Spectral gap of a quantum graph with twelve vertices and 18 wires

The wires are AB, BF, CF, EI, GJ, HJ of length 1; AD, BE, DE, DL, EJ, FI, HI of length 2; AK, BC, CH, FG, GH of length 3. The Hamiltonian is −d²/dx², with ψ continuous and outgoing slopes that add up to zero at each vertex, so λ₁ = 0. Bound the gap λ₂. Then enclose the next levels.

Bounds are rounded outwards (lower ones down, upper ones up). Percentages and ratios come from the printed bounds.

Cutting AK or DL disconnects the graph, so rearrangement compares it only with an interval of the same length 35 (Nicaise): λ₂ ≥ π²/1225 ≥ 0.00805.

From above, take ψ linear on each wire, with A = 6, B = 1, C = −2, D = 6, E = 0, F = −2, G = −5, H = −5, I = −2, J = −4, K = 12, L = 8.

wire | ℓ | ∫ψ′² | ∫ψ | ∫ψ²
AB | 1 | 25 | 7/2 | 43/3
AD | 2 | 0 | 12 | 72
AK | 3 | 12 | 27 | 252
BC | 3 | 3 | −3/2 | 3
BE | 2 | 1/2 | 1 | 2/3
BF | 1 | 9 | −1/2 | 1
CF | 1 | 0 | −2 | 4
CH | 3 | 3 | −21/2 | 39
DE | 2 | 18 | 6 | 24
DL | 2 | 2 | 14 | 296/3
EI | 1 | 4 | −1 | 4/3
EJ | 2 | 8 | −4 | 32/3
FG | 3 | 3 | −21/2 | 39
FI | 2 | 0 | −4 | 8
GH | 3 | 0 | −15 | 75
GJ | 1 | 1 | −9/2 | 61/3
HI | 2 | 9/2 | −7 | 26
HJ | 1 | 1 | −9/2 | 61/3
all | 35 | 94 | −3/2 | 2128/3

With its mean removed, λ₂ ≤ 94/(2128/3 − (−3/2)²/35) = 39480/297893 ≤ 0.1326.

On all such functions, ∫ψ′² − 0.129∫ψ² has the diagonal (1.575, 2.532, 1.366, 1.242, 2.199, 2.532, 1.366, 1.780, 1.785, 2.328, 0.2043, 0.414) and the off-diagonals −1.0215 for ℓ = 1, −0.543 for ℓ = 2 and −0.3978 for ℓ = 3. Of its pivots 1.58, 1.87, 1.28, 0.984, 1.60, 0.492, 1.04, 0.803, −5.39, 2.84, 0.056, 0.014, one is negative, so these functions' gap exceeds 0.129. The rest of a general ψ vanishes at the vertices, adds its energy without a cross term, and costs at least π²/9. By Cauchy–Schwarz, 1/λ₂ ≤ 1/0.129 + 9/π², so λ₂ ≥ 0.1154. Dividing the wires into equal elements, the same two arguments give:

length | nodes | lower | upper | width/upper | time
1 | 29 | 0.1213 | 0.1229 | 1.3% | 9 ms
1/2 | 64 | 0.12156 | 0.12195 | 0.32% | 6 ms
1/4 | 134 | 0.121617 | 0.121711 | 0.077% | 20 ms
1/8 | 274 | 0.121629 | 0.121653 | 0.020% | 80 ms

On a wire of length ℓ, a solution of energy k² is fixed by its end values, which allows an exact count. The number of levels below k² is Σ⌊kℓ/π⌋ plus the number of negative Gaussian pivots of the vertex matrix with diagonal Σ cot kℓ and off-diagonals −1/sin kℓ.

Here every kℓ is below π, so only the pivots count.

k | pivots, A to L | count
0.34876 | 4.52, 5.38, 3.66, 2.84, 4.62, 1.42, 2.97, 2.20, −16.2, 8.23, 0.143, 5.8×10⁻⁶ | 1
0.34877 | 4.52, 5.38, 3.66, 2.84, 4.62, 1.42, 2.97, 2.20, −16.2, 8.23, 0.143, −0.00027 | 2

The count alone gives 0.1216335 ≤ λ₂ ≤ 0.1216406, and its lower bound is 15 times the first one.

The same count encloses the next levels, here beside Friedlander's lower bound (nπ/70)² and the levels ((n − 1)π/35)² of an interval, which are no bound in general.

n | Friedlander | interval | lower | upper
3 | 0.0181 | 0.0322 | 0.2207 | 0.2209
4 | 0.0322 | 0.0725 | 0.3076 | 0.3077
5 | 0.0503 | 0.129 | 0.5052 | 0.5054
6 | 0.0725 | 0.201 | 0.5519 | 0.5520
7 | 0.0986 | 0.290 | 0.7608 | 0.7609
8 | 0.128 | 0.395 | 0.9518 | 0.9520
9 | 0.163 | 0.516 | 1.017 | 1.018
10 | 0.201 | 0.653 | 1.303 | 1.304
11 | 0.243 | 0.806 | 1.420 | 1.421
12 | 0.290 | 0.975 | 1.616 | 1.617